Three lower bounds compared for a Coulomb-plus-quadratic potential in three dimensions

A particle in three dimensions has H = −∇² + V with V = r²/10 − 2/r (ħ²/2m = 1). E₀ is its lowest energy with angular momentum ℓ = 3. Bound E₀ by a solvable potential, by a factorization and by Temple's inequality.

Bounds are rounded outwards (lower ones down, upper ones up), and energy variances are rounded up. Gaps, percentages and ratios of misses come from the rounded numbers as printed.

Writing ψ = r³Yf(r), with Y a spherical harmonic, makes f a radial function in 9 dimensions, with ∇²f = f″ + 8f′/r and weight r⁸.

The Coulomb potential V₀ = −32/(3r) has levels eₙ = −256/(9(n + 4)²). Since
  r(V − V₀ − 37/10) = r³/10 − 37r/10 + 26/3 = (r − 7/2)²(r/10 + 53/80) + (3/80)(r − 23/6)² ≥ 0
min–max gives E₀ ≥ −16/9 + 37/10 = 173/90.

For real W(r), integrating ‖f′ + Wf‖² by parts gives H = A†A + U, with A = d/dr + W and U = V + div W − W², where div W = W′ + 8W/r (it is enough to treat f that vanish near r = 0). As A†A ≥ 0, E₀ ≥ inf U, and a number lies under U if the difference can be written with no negative term. With W = br + a, U = (1/10 − b²)r² − 2abr + 9b − a² + (8a − 2)/r, and inf U is largest near a = 0.250 and b = 0.283. For W = 7r/25 + 1/4,
  div W = 63/25 + 2/r and W² = 49r²/625 + 7r/50 + 1/16
  U = 27r²/1250 − 7r/50 + 983/400
  U − 223/100 = 27r²/1250 − 7r/50 + 91/400 = (7/325)(r − 13/4)² + r²/16250 ≥ 0
so E₀ ≥ 223/100 = 2.23.

Let E₁ be the next level in this sector. The isotonic potential V₀ = 25r²/256 − 13/(4r²) has levels eₙ = (5/16)(4n + 8). Since
  r²(V − V₀ + 4/13) = 3r⁴/1280 + 4r²/13 − 2r + 13/4 = (4/13)(r − 13/4)² + 3r⁴/1280 ≥ 0
min–max gives E₁ ≥ 15/4 − 4/13 = 179/52 > 17/5. If E₁ ≥ ρ, then (H − E₀)(H − ρ) ≥ 0, so a state of mean energy η < ρ and variance σ² gives Temple's bounds η − σ²/(ρ − η) ≤ E₀ ≤ η.

For f = φ = r^(5/2) e^(−2r), (H + 4)f = (r²/10 + 24/r − 95/(4r²))φ. Averaging over the normalized φ², ⟨rⁿ⁺¹⟩/⟨rⁿ⟩ = (n + 14)/4, so ⟨1/r⁴⟩ = 32/2145, ⟨1/r³⟩ = 16/429, ⟨1/r²⟩ = 4/39, ⟨1/r⟩ = 4/13, ⟨r⟩ = 7/2, ⟨r²⟩ = 105/8 and ⟨r⁴⟩ = 1785/8. Then
  (f, (H + 4)f) = ⟨r²/10 + 24/r − 95/(4r²)⟩ = 21/16 + 96/13 − 95/39 = 3907/624
  ‖(H + 4)f‖² = ⟨r⁴/100 + 24r/5 − 19/4 + 576/r² − 1140/r³ + 9025/(16r⁴)⟩ = 357/160 + 84/5 − 19/4 + 768/13 − 6080/143 + 3610/429 = 48991/1248
so η = −4 + 3907/624 = 1411/624 and σ² = 48991/1248 − (3907/624)² < 0.0528. Thus E₀ ≥ 1411/624 − 0.0528/(17/5 − 1411/624) > 2.214.

So 2.230 ≤ E₀ ≤ 2.262, a gap of 2.0% of the kinetic energy (1.59). Numerically (uncertified) E₀ ≈ 2.2482. On the same scale the lower bounds 1.922, 2.230 and 2.214 miss it by 21%, 1.1% and 2.2%, and the upper by 0.87%. Here the factorization comes 0.0342/0.0182 ≈ 1.9 times closer than Temple's inequality.